How much charge puts CaH²⁰⁺'s 1sσ level at −200?

An electron in ℝ³ has H = −½Δ − λ(20/r_A + 1/r_B) in atomic units, with A and B fixed 0.1 apart. 1sσ is the lowest level with axial angular momentum 0. We enclose the coupling λ at which its energy is −200.

Bounds are rounded outwards (lower ones down, upper ones up), and the denominator ⟨P·WP⟩ is rounded down. Gaps come from the printed bounds.

Put ξ = (r_A+r_B)/0.1, η = (r_B−r_A)/0.1 and ψ = e^(−ξ)P(ξ,η). Times 2r_Ar_B, the equation becomes LP = λWP, with W = 2.1ξ + 1.9η ≥ 0.2 and
LP = −(ξ²−1)(P_ξξ − 2P_ξ) − 2ξ(P_ξ − P) − (1−η²)(P_ηη − P) + 2ηP_η.
L is symmetric for the weight e^(−2ξ), under which ξ and η are independent, with ⟨ξ⟩ = 3/2, ⟨ξ²⟩ = 5/2, ⟨η²⟩ = 1/3, ⟨η⁴⟩ = 1/5, ⟨η⁶⟩ = 1/7, ⟨η⁸⟩ = 1/9 and ⟨η¹⁰⟩ = 1/11.

λ is the lowest eigenvalue of this problem, and Temple's bound needs a floor ρ under the second. The values of 1/λ are the eigenvalues of the attraction relative to −½Δ + 200. For one charge Z they are (1/20)Z times 1 (once), 1/2, 1/3, …, from hydrogen's levels at m = 0. By Weyl's inequality, the sum's second is at most A's second plus B's first. So 1/λ₂ ≤ (1)(1/2) + (1/20)(1), and ρ = 20/11 will do. Adding the two top ones already gives λ ≥ 20/21.

L acts as
L(1) = 1 + 2ξ − η²,
L(η) = 3η + 2ξη − η³,
L(η²) = −2 + 7η² + 2ξη² − η⁴,
L(η³) = −6η + 13η³ + 2ξη³ − η⁵,
so P = 14 + 13η + 7η² + 2η³ has LP = 28ξ + 27η + 26ξη + 35η² + 14ξη² + 13η³ + 4ξη³ − 7η⁴ − 2η⁵ and WP = 29.4ξ + 26.6η + 27.3ξη + 24.7η² + 14.7ξη² + 13.3η³ + 4.2ξη³ + 3.8η⁴.
Then ⟨P·LP⟩/⟨P·WP⟩ ≈ 1362.203/1394.653, the mean, is between 0.97673 and 0.97674, so λ ≤ 0.97674. The residual f = LP − 0.98WP is
−0.812ξ + 0.932η − 0.754ξη + 10.794η² − 0.406ξη² − 0.034η³ − 0.116ξη³ − 10.724η⁴ − 2η⁵.
Averaged over η, f² is about 3.131 − 2.887ξ + 1.139ξ², and its exact coefficients give ⟨f²⟩ ≤ 1.65. The variance is at most ⟨f²/W⟩/⟨P·WP⟩, and W ≥ 0.2 puts that under 1.65/(0.2×1394.653) ≤ 0.00592. Temple's bound, mean − variance/(ρ − mean), is λ ≥ 0.97673 − 0.00592/(20/11 − 0.97674) ≥ 0.9696.

Goerisch's device recovers what W ≥ 0.2 wastes: for any polynomial w, ⟨f²/W⟩ ≤ 2⟨fw⟩ − ⟨Ww²⟩ + ⟨(f−Ww)²⟩/0.2. From 8.25 at w = 0, the best w of degrees (0,1) in ξ and η gives 6.74 (λ ≥ 0.97098), (1,2) gives 5.49 (λ ≥ 0.97205), (1,4) gives 1.32 (λ ≥ 0.97560), (2,6) gives 0.941 (λ ≥ 0.97592) and (4,8) gives 0.801 (λ ≥ 0.97604).

At w = 0, dropping any term but the 14 from 14 + 13η + 7η² + 2η³ leaves only λ ≤ 1.14 without 13η, [0.02, 1.01] without 7η² and [0.875, 0.980] without 2η³.

Lehmann's method maximizes Temple's bound over all P of given degrees in ξ and η, still with ρ = 20/11. The small w has the same degrees as P, and the large w, which the gap refers to, one more in ξ and two more in η. Each row raises whichever degree turns out to help more.
degrees | λ ≥ (small w) | λ ≥ (large w) | λ ≤ | gap/λ | time
(0,0) | none | 0.562 | 1.165 | 62% | 1 ms
(0,1) | 0.657 | 0.945 | 0.997 | 5.3% | 2 ms
(0,2) | 0.9489 | 0.9727 | 0.9777 | 0.51% | 3 ms
(0,3) | 0.97425 | 0.97624 | 0.97664 | 0.041% | 4 ms
(0,4) | 0.97573 | 0.97648 | 0.97662 | 0.014% | 6 ms
(1,4) | 0.976487 | 0.976563 | 0.976585 | 0.0023% | 20 ms
(2,4) | 0.9765547 | 0.9765756 | 0.9765834 | 0.00080% | 40 ms
(2,5) | 0.9765712 | 0.9765802 | 0.9765831 | 0.00030% | 50 ms
(3,5) | 0.97658065 | 0.97658232 | 0.97658294 | 6.3×10⁻⁵% | 0.1 s

By scaling, charges 20 and 1 at the distance 0.1λ have the energy (−200)/λ². By the virial theorem, distance times energy falls as they part, so CaH²⁰⁺ at 0.1 has 1sσ below (−200)/0.976583 ≤ −204.7.